A Bose mixture of 4 + 2 particles with masses 1 and 2

In the 3D continuum (ħ = 1), 4 bosons A of mass 1 and 2 bosons B of mass 2 attract through −g/r, with g = 2 for AA, 1 for BB and 1 for AB. Bound the lowest energy E at zero total momentum.

Final and intermediate bounds are rounded outwards (lower ones down, upper ones up). Gaps come from the printed bounds.

1. Sharing the kinetic energy. Give like pairs k = (pᵢ − pⱼ)/2, and unlike ones, with i in A, k = xpᵢ − ypⱼ, where x + y = 1. Each k is conjugate to its pair's separation, so if the kinetic energy is Σ ak², H is a sum of hydrogen atoms, each at least −g²/(4a). Let S and S′ be each species' sum of p², and ±Q its total momentum. Then Σ k² is (4S − Q²)/4 over AA, (2S′ − Q²)/4 over BB, and 2x²S + 4y²S′ + 2xyQ² over AB. Matching the kinetic energy fixes the three a. The best x below comes from a scan.
x = 1/2: (7/18)(4S − Q²)/4 + (1/18)(2S′ − Q²)/4 + (2/9)(S/2 + S′ + Q²/2) = S/2 + S′/4,
so E ≥ −(6·2²/(7/18) + 1²/(1/18) + 8·1²/(2/9))/4 = −405/14 ≥ −28.93.
x = 2/3: (1/4)(4S − Q²)/4 + (1/4)(2S′ − Q²)/4 + (9/32)(8S/9 + 4S′/9 + 4Q²/9) = S/2 + S′/4,
so E ≥ −(6·2²/(1/4) + 1²/(1/4) + 8·1²/(9/32))/4 = −289/9 ≥ −32.12.
x = 0.55: (599/1682)(4S − Q²)/4 + (193/1682)(2S′ − Q²)/4 + (200/841)(0.605S + 0.81S′ + 0.495Q²) = S/2 + S′/4,
so E ≥ −(6·2²/(599/1682) + 1²/(193/1682) + 8·1²/(200/841))/4 ≥ −27.44.

2. Local energy. For ψ > 0, E is at least the least Hψ/ψ (Barta). Take a product of e^(−cr) over pairs, with c = μg and μ the reduced mass. Every 1/r cancels, each pair leaves −c²/(2μ), and each angle leaves −w cos θ, with w the product of the corner's two c over its mass. Maximize each triangle's three angles together. With unit vectors eᵢ along the opposite sides, taken round the triangle, Σ wᵢ cos θᵢ = w₁w₂w₃(Σ 1/wᵢ² − |Σ eᵢ/wᵢ|²)/2. Drop the square, unless one 1/w outweighs the other two: then the maximum is on a line, the two larger w less the smallest. Here c = 1 for AA, 1 for BB and 2/3 for AB, and the pairs leave −6 − 1/2 − 8·(1/3) = −55/6.
Four triangles AAA: w = 1, 1, 1 give at most 3·1/2 = 1.5
Twelve triangles AAB: w = 2/3, 2/3, 2/9 give at most 2/3 + 2/3 − 2/9 ≤ 1.112
Four triangles ABB: w = 4/9, 1/3, 1/3 give at most ((4/9)·(1/3)/(1/3) + (4/9)·(1/3)/(1/3) + (1/3)·(1/3)/(4/9))/2 ≤ 0.5695
So E ≥ −55/6 − 4·1.5 − 12·1.112 − 4·0.5695 ≥ −30.79.

3. Product states. Any state bounds E from above, by −V²/(4T) after the best dilation, where V is its attraction and T its kinetic energy less the centre of mass's. N particles of mass m add N(1/m − 1/8)⟨p²⟩/2 to T. Clouds from e^(−ar) and e^(−br) have ⟨1/r₁₂⟩ = ab(a² + 3ab + b²)/(a + b)³, which is 5a/8 at a = b. For e^(−ar²/2) and e^(−br²/2) it's 2√(ab/(π(a + b))). T is 7/4 of an A's ⟨p²⟩ plus 3/8 of a B's.
With A in e^(−6r) and B in e^(−7r), T = (7/4)·36 + (3/8)·49 = 651/8 and V = 12·5·6/8 + 5·7/8 + 8·6·7·(6² + 3·6·7 + 7²)/13³ ≥ 81.644. So E ≤ −81.644²/(4·(651/8)) ≤ −20.47.
With A in e^(−3r²/2) and B in e^(−2r²), T = 1.5·((7/4)·3 + (3/8)·4) = 81/8 and V = (2/√π)(12·√(3/2) + √2 + 8·√(12/7)) ≥ 29.998. So E ≤ −29.998²/(4·(81/8)) ≤ −22.21.

Result: −27.44 ≤ E ≤ −22.21. Relative to the trial state's total binding, 22.21, the gaps are 30.3% (shared kinetic energy at x = 1/2), 44.6% (shared kinetic energy at x = 2/3), 23.5% (shared kinetic energy at x = 0.55) and 38.6% (local energy). Alone, each species' energy is at least −N²(N − 1)mg²/16 (Hall–Post), or −12 − 1/2 in all, so mixing gains at least 9.71.

Second case. 4 bosons A of mass 1 and 2 bosons B of mass 2 attract through −g/r, with g = 3 for AA, 2 for BB and 1 for AB.

1. Sharing the kinetic energy.
x = 1/2: (7/18)(4S − Q²)/4 + (1/18)(2S′ − Q²)/4 + (2/9)(S/2 + S′ + Q²/2) = S/2 + S′/4,
so E ≥ −(6·3²/(7/18) + 2²/(1/18) + 8·1²/(2/9))/4 = −432/7 ≥ −61.72.
x = 2/3: (1/4)(4S − Q²)/4 + (1/4)(2S′ − Q²)/4 + (9/32)(8S/9 + 4S′/9 + 4Q²/9) = S/2 + S′/4,
so E ≥ −(6·3²/(1/4) + 2²/(1/4) + 8·1²/(9/32))/4 = −586/9 ≥ −65.12.
x = 0.56: (113/324)(4S − Q²)/4 + (41/324)(2S′ − Q²)/4 + (625/2592)(0.6272S + 0.7744S′ + 0.4928Q²) = S/2 + S′/4,
so E ≥ −(6·3²/(113/324) + 2²/(41/324) + 8·1²/(625/2592))/4 ≥ −54.91.

2. Local energy. Here c = 3/2 for AA, 2 for BB and 2/3 for AB, and the pairs leave −6·(9/4) − 2 − 8·(1/3) = −109/6.
Four triangles AAA: w = 9/4, 9/4, 9/4 give at most 3·(9/4)/2 = 3.375
Twelve triangles AAB: w = 1, 1, 2/9 give at most 1 + 1 − 2/9 ≤ 1.778
Four triangles ABB: w = 4/9, 2/3, 2/3 give at most ((2/3)·(2/3)/(4/9) + (2/3)·(4/9)/(2/3) + (2/3)·(4/9)/(2/3))/2 ≤ 0.9445
So E ≥ −109/6 − 4·3.375 − 12·1.778 − 4·0.9445 ≥ −56.79.

3. Product states. T is 7/4 of an A's ⟨p²⟩ plus 3/8 of a B's.
With A in e^(−7r) and B in e^(−8r), T = (7/4)·49 + (3/8)·64 = 439/4 and V = 18·5·7/8 + 2·5·8/8 + 8·7·8·(7² + 3·7·8 + 8²)/15³ ≥ 126.05. So E ≤ −126.05²/(4·(439/4)) ≤ −36.19.
With A in e^(−2r²) and B in e^(−5r²/2), T = 1.5·((7/4)·4 + (3/8)·5) = 213/16 and V = (2/√π)(18·√2 + 2·√(5/2) + 8·√(20/9)) ≥ 45.748. So E ≤ −45.748²/(4·(213/16)) ≤ −39.30.

Result: −54.91 ≤ E ≤ −39.30. Relative to the trial state's total binding, 39.30, the gaps are 57.0% (shared kinetic energy at x = 1/2), 65.7% (shared kinetic energy at x = 2/3), 39.7% (shared kinetic energy at x = 0.56) and 44.5% (local energy). Alone, each species' energy is at least −N²(N − 1)mg²/16 (Hall–Post), or −27 − 2 in all, so mixing gains at least 10.3.

Third case. 4 bosons A of mass 1 and 2 bosons B of mass 2 attract through −g/r, with g = 2 for AA, 3 for BB and 4 for AB.

1. Sharing the kinetic energy.
x = 1/2: (7/18)(4S − Q²)/4 + (1/18)(2S′ − Q²)/4 + (2/9)(S/2 + S′ + Q²/2) = S/2 + S′/4,
so E ≥ −(6·2²/(7/18) + 3²/(1/18) + 8·4²/(2/9))/4 = −2799/14 ≥ −200.0.
x = 2/3: (1/4)(4S − Q²)/4 + (1/4)(2S′ − Q²)/4 + (9/32)(8S/9 + 4S′/9 + 4Q²/9) = S/2 + S′/4,
so E ≥ −(6·2²/(1/4) + 3²/(1/4) + 8·4²/(9/32))/4 = −1321/9 ≥ −146.8.
x = 0.7: (71/338)(4S − Q²)/4 + (97/338)(2S′ − Q²)/4 + (50/169)(0.98S + 0.36S′ + 0.42Q²) = S/2 + S′/4,
so E ≥ −(6·2²/(71/338) + 3²/(97/338) + 8·4²/(50/169))/4 ≥ −144.6.

2. Local energy. Here c = 1 for AA, 3 for BB and 8/3 for AB, and the pairs leave −6 − 9/2 − 8·(16/3) = −319/6.
Four triangles AAA: w = 1, 1, 1 give at most 3·1/2 = 1.5
Twelve triangles AAB: w = 8/3, 8/3, 32/9 give at most ((32/9)·(8/3)/(8/3) + (32/9)·(8/3)/(8/3) + (8/3)·(8/3)/(32/9))/2 ≤ 4.556
Four triangles ABB: w = 64/9, 4, 4 give at most ((64/9)·4/4 + (64/9)·4/4 + 4·4/(64/9))/2 ≤ 8.237
So E ≥ −319/6 − 4·1.5 − 12·4.556 − 4·8.237 = −11009/75 ≥ −146.8.

3. Product states. T is 7/4 of an A's ⟨p²⟩ plus 3/8 of a B's.
With A in e^(−2r) and B in e^(−3r), T = (7/4)·4 + (3/8)·9 = 83/8 and V = 12·5·2/8 + 3·5·3/8 + 32·2·3·(2² + 3·2·3 + 3²)/5³ = 68.241. So E ≤ −68.241²/(4·(83/8)) ≤ −112.2.
With A in e^(−r²/2) and B in e^(−r²), T = 1.5·(7/4 + (3/8)·2) = 15/4 and V = (2/√π)(12·√(1/2) + 3·√1 + 32·√(2/3)) ≥ 42.441. So E ≤ −42.441²/(4·(15/4)) ≤ −120.0.

Result: −144.6 ≤ E ≤ −120.0. Relative to the trial state's total binding, 120.0, the gaps are 66.7% (shared kinetic energy at x = 1/2), 22.3% (shared kinetic energy at x = 2/3), 20.5% (shared kinetic energy at x = 0.7) and 22.3% (local energy). Alone, each species' energy is at least −N²(N − 1)mg²/16 (Hall–Post), or −12 − 9/2 in all, so mixing gains at least 103.5.